Tangent bounds for a 3D quantum dot with 10 electrons (9 up, 1 down) at coupling 8

In the 3D continuum and in oscillator units, 10 electrons (9 up, 1 down) have H = Σ (pᵢ² + rᵢ²)/2 + Σ 8/rᵢⱼ, with 45 pairs. Bound the lowest energy E.

Final and intermediate bounds are rounded outwards (lower ones down, upper ones up), with their coefficients rounded in the safe direction. Gaps come from the printed bounds.

1. No repulsion. The shells hold 1, 3, 5 up and 1 down, with 13 quanta in all, so E ≥ 13 + 15 = 28.

2. One tangent. 1/r is convex in r², so 1/r ≥ 3/(2d) − r²/(2d³) for any d > 0, which leaves a solvable oscillator. The sum of rᵢⱼ² is the particle number times the sum of squared distances from the centre of mass, so only the relative modes soften, to a frequency Ω. Here Ω² = 1 − 80/d³ and the constant is 540/d. Filling shells, the relative modes give at least (53/2)Ω. At and near the optimized d:
d = 4.4: Ω = √(1 − 80/4.4³) ≥ 0.2466 and E ≥ 3/2 + (53/2)·0.2466 + 540/4.4 ≥ 130.7
d = 5.6: Ω = √(1 − 80/5.6³) ≥ 0.7378 and E ≥ 3/2 + (53/2)·0.7378 + 540/5.6 ≥ 117.4

3. A tangent for each kind of pair. Take d = 4.35 for the nine ↑↓ pairs and 4.5 for the 36 ↑↑ pairs.
The ↑ and ↓ clouds oscillate against each other at √(1 − 80/4.35³) ≥ 0.1676.
Within ↑ there are at least 25 quanta with zero-point motion, at √(1 − 72/4.5³ − 8/4.35³) ≥ 0.3356.
E ≥ 3/2 + (3/2)·0.1676 + 25·0.3356 + 108/4.35 + 432/4.5 ≥ 130.9.

4. Onsager's smearing. Smear each electron over a ball of radius 0.46R, which can only lower the repulsion, and add an opposite ball of charge 10 and radius R at their centre of mass. The field's energy is positive, a ball's own is 0.6Q²/radius, and the big one's potential at a distance s is at least 10(3R² − s²)/(2R³). So Σ 1/rᵢⱼ ≥ C/R − Σ rᵢⱼ²/(2R³), with C = 1.5·10² − 0.3·10²·0.46² − 0.6·10² − 0.6·10/0.46 ≥ 70.60, where step 2 had 67.5.
R = 4.4: Ω = √(1 − 80/4.4³) ≥ 0.2466 and E ≥ 3/2 + (53/2)·0.2466 + 564.8/4.4 ≥ 136.3

5. A determinant. Fill the unit oscillator's orbitals, labelled by Cartesian quanta: (0,0,0) (1,0,0) (0,1,0) (0,0,1) (2,0,0) (1,1,0) (1,0,1) (0,2,0) (0,1,1) for spin up; (0,0,0) for spin down. The pair distribution follows from the form factors ⟨a|e^(ik·r)|b⟩, quoted without e^(−x/2), where x = k²/2. Each mode contributes the Laguerre polynomial Lₙ(y) on the diagonal, and the squared modulus (m!/n!)y^(n−m)[Lₘ^(n−m)(y)]² between m < n quanta, with y half the square of that component of k.
Averaged over directions, the square of the diagonal form factors' sum is 100 − 260x/3 + 407x²/15 − 76x³/21 + 8x⁴/45.
Exchange removes the sum of all squared moduli, 9 + 61x²/15 − 24x³/35 + 8x⁴/45 (spin up) and 1 (spin down).
Halving the rest, Σ⟨e^(ik·rᵢⱼ)⟩ = (45 − 130x/3 + 173x²/15 − 22x³/15)e^(−x). By Fourier transformation, xʲe^(−x) adds to ⟨rˢ⟩ the Gaussian's value times (−s/2)(1 − s/2)…(j − 1 − s/2).
In Σ⟨1/rᵢⱼ⟩ the powers of x count as 1, 1/2, 3/4, 15/8 times √(2/π), which gives (45 − 65/3 + 8.65 − 11/4)·√(2/π) ≤ 23.325.
No particle can lose a quantum, so the centre of mass is in its ground state, and the relative motion has the oscillator energy 13 + 27/2 = 53/2, half of it kinetic.

6. The upper bound. Stretching only the relative coordinates by t gives ⟨H⟩ ≤ 3/2 + 53/(4t²) + 53t²/4 + 186.6/t. At t = 2, E ≤ 151.2.

Result: 136.3 ≤ E ≤ 151.2. Relative to the trial energy's rise above step 1, 123.2, the gaps are 16.6% (one tangent), 16.5% (tangents by spin) and 12.1% (Onsager). The trial state's pairs have an rms distance of 2·√(10·(53/2)/45) ≈ 4.85 and a mean 1/r of 0.259, where step 2's tangent at d = 4.4 credits them with 0.203.

The smearing and the same determinant at other couplings, with gaps relative to the upper bound's rise above 28:
Coupling 1.6: 56.067 ≤ 3/2 + (53/2)·√(1 − 16/3³) + 112.96/3 ≤ E ≤ 3/2 + (53/4)(1.3² + 1/1.3²) + 37.32/1.3 ≤ 60.441, a gap of 13.5%
Coupling 4.8: 100.09 ≤ 3/2 + (53/2)·√(1 − 48/3.83³) + 338.88/3.83 ≤ E ≤ 3/2 + (53/4)(1.7² + 1/1.7²) + 111.96/1.7 ≤ 110.24, a gap of 12.3%
Coupling 12: 176.24 ≤ 3/2 + (53/2)·√(1 − 120/5³) + 847.2/5 ≤ E ≤ 3/2 + (53/4)(2.2² + 1/2.2²) + 279.9/2.2 ≤ 195.60, a gap of 11.6%
Coupling 20: 245.11 ≤ 3/2 + (53/2)·√(1 − 200/5.9³) + 1412/5.9 ≤ E ≤ 3/2 + (53/4)(2.6² + 1/2.6²) + 466.5/2.6 ≤ 272.46, a gap of 11.2%
Coupling 40: 386.1 ≤ 3/2 + (53/2)·√(1 − 400/7.4³) + 2824/7.4 ≤ E ≤ 3/2 + (53/4)(3.3² + 1/3.3²) + 933/3.3 ≤ 429.8, a gap of 10.9%

Second case. 10 electrons (9 up, 1 down) have H = Σ (pᵢ² + rᵢ²)/2 + Σ 1/rᵢⱼ, with 45 pairs.

1. No repulsion. As in the last case.

2. One tangent. Here Ω² = 1 − 10/d³ and the constant is 67.5/d. Filling shells, the relative modes give at least (53/2)Ω. At and near the optimized d:
d = 2.5: Ω = √(1 − 10/2.5³) = 0.6 and E ≥ 3/2 + (53/2)·0.6 + 67.5/2.5 = 44.4
d = 2.8: Ω = √(1 − 10/2.8³) ≥ 0.7378 and E ≥ 3/2 + (53/2)·0.7378 + 67.5/2.8 ≥ 45.15
d = 3.5: Ω = √(1 − 10/3.5³) ≥ 0.8756 and E ≥ 3/2 + (53/2)·0.8756 + 67.5/3.5 ≥ 43.98

3. A tangent for each kind of pair. Take d = 2.5 for the nine ↑↓ pairs and 2.9 for the 36 ↑↑ pairs.
The ↑ and ↓ clouds oscillate against each other at √(1 − 10/2.5³) ≥ 0.6.
Within ↑ there are at least 25 quanta with zero-point motion, at √(1 − 9/2.9³ − 1/2.5³) ≥ 0.7529.
E ≥ 3/2 + (3/2)·0.6 + 25·0.7529 + 13.5/2.5 + 54/2.9 ≥ 45.24.

4. Onsager's smearing. Smear each electron over a ball of radius 0.46R, which can only lower the repulsion, and add an opposite ball of charge 10 and radius R at their centre of mass. The field's energy is positive, a ball's own is 0.6Q²/radius, and the big one's potential at a distance s is at least 10(3R² − s²)/(2R³). So Σ 1/rᵢⱼ ≥ C/R − Σ rᵢⱼ²/(2R³), with C = 1.5·10² − 0.3·10²·0.46² − 0.6·10² − 0.6·10/0.46 ≥ 70.60, where step 2 had 67.5.
R = 2.8: Ω = √(1 − 10/2.8³) ≥ 0.7378 and E ≥ 3/2 + (53/2)·0.7378 + 70.6/2.8 ≥ 46.26

5. A determinant. As in the last case.

6. The upper bound. Stretching only the relative coordinates by t gives ⟨H⟩ ≤ 3/2 + 53/(4t²) + 53t²/4 + 23.325/t. At t = 1.2, E ≤ 49.22.

Result: 46.26 ≤ E ≤ 49.22. Relative to the trial energy's rise above step 1, 21.22, the gaps are 19.2% (one tangent), 18.8% (tangents by spin) and 13.9% (Onsager). The trial state's pairs have an rms distance of 1.2·√(10·(53/2)/45) ≈ 2.91 and a mean 1/r of 0.432, where step 2's tangent at d = 2.8 credits them with 0.343.

The smearing and the same determinant at other couplings, with gaps relative to the upper bound's rise above 28:
Coupling 0.2: 31.8955 ≤ 3/2 + (53/2)·√(1 − 2/2.46³) + 14.12/2.46 ≤ E ≤ 3/2 + (53/4)(1.04² + 1/1.04²) + 4.665/1.04 ≤ 32.5672, a gap of 14.7%
Coupling 0.6: 39.298 ≤ 3/2 + (53/2)·√(1 − 6/2.6³) + 42.36/2.6 ≤ E ≤ 3/2 + (53/4)(1.12² + 1/1.12²) + 13.995/1.12 ≤ 41.180, a gap of 14.3%
Coupling 1.5: 54.484 ≤ 3/2 + (53/2)·√(1 − 15/2.95³) + 105.9/2.95 ≤ E ≤ 3/2 + (53/4)(1.28² + 1/1.28²) + 34.9875/1.28 ≤ 58.630, a gap of 13.5%
Coupling 2.5: 69.62 ≤ 3/2 + (53/2)·√(1 − 25/3.26³) + 176.5/3.26 ≤ E ≤ 3/2 + (53/4)(1.43² + 1/1.43²) + 58.3125/1.43 ≤ 75.86, a gap of 13.0%
Coupling 5: 102.51 ≤ 3/2 + (53/2)·√(1 − 50/3.9³) + 353/3.9 ≤ E ≤ 3/2 + (53/4)(1.7² + 1/1.7²) + 116.625/1.7 ≤ 112.99, a gap of 12.3%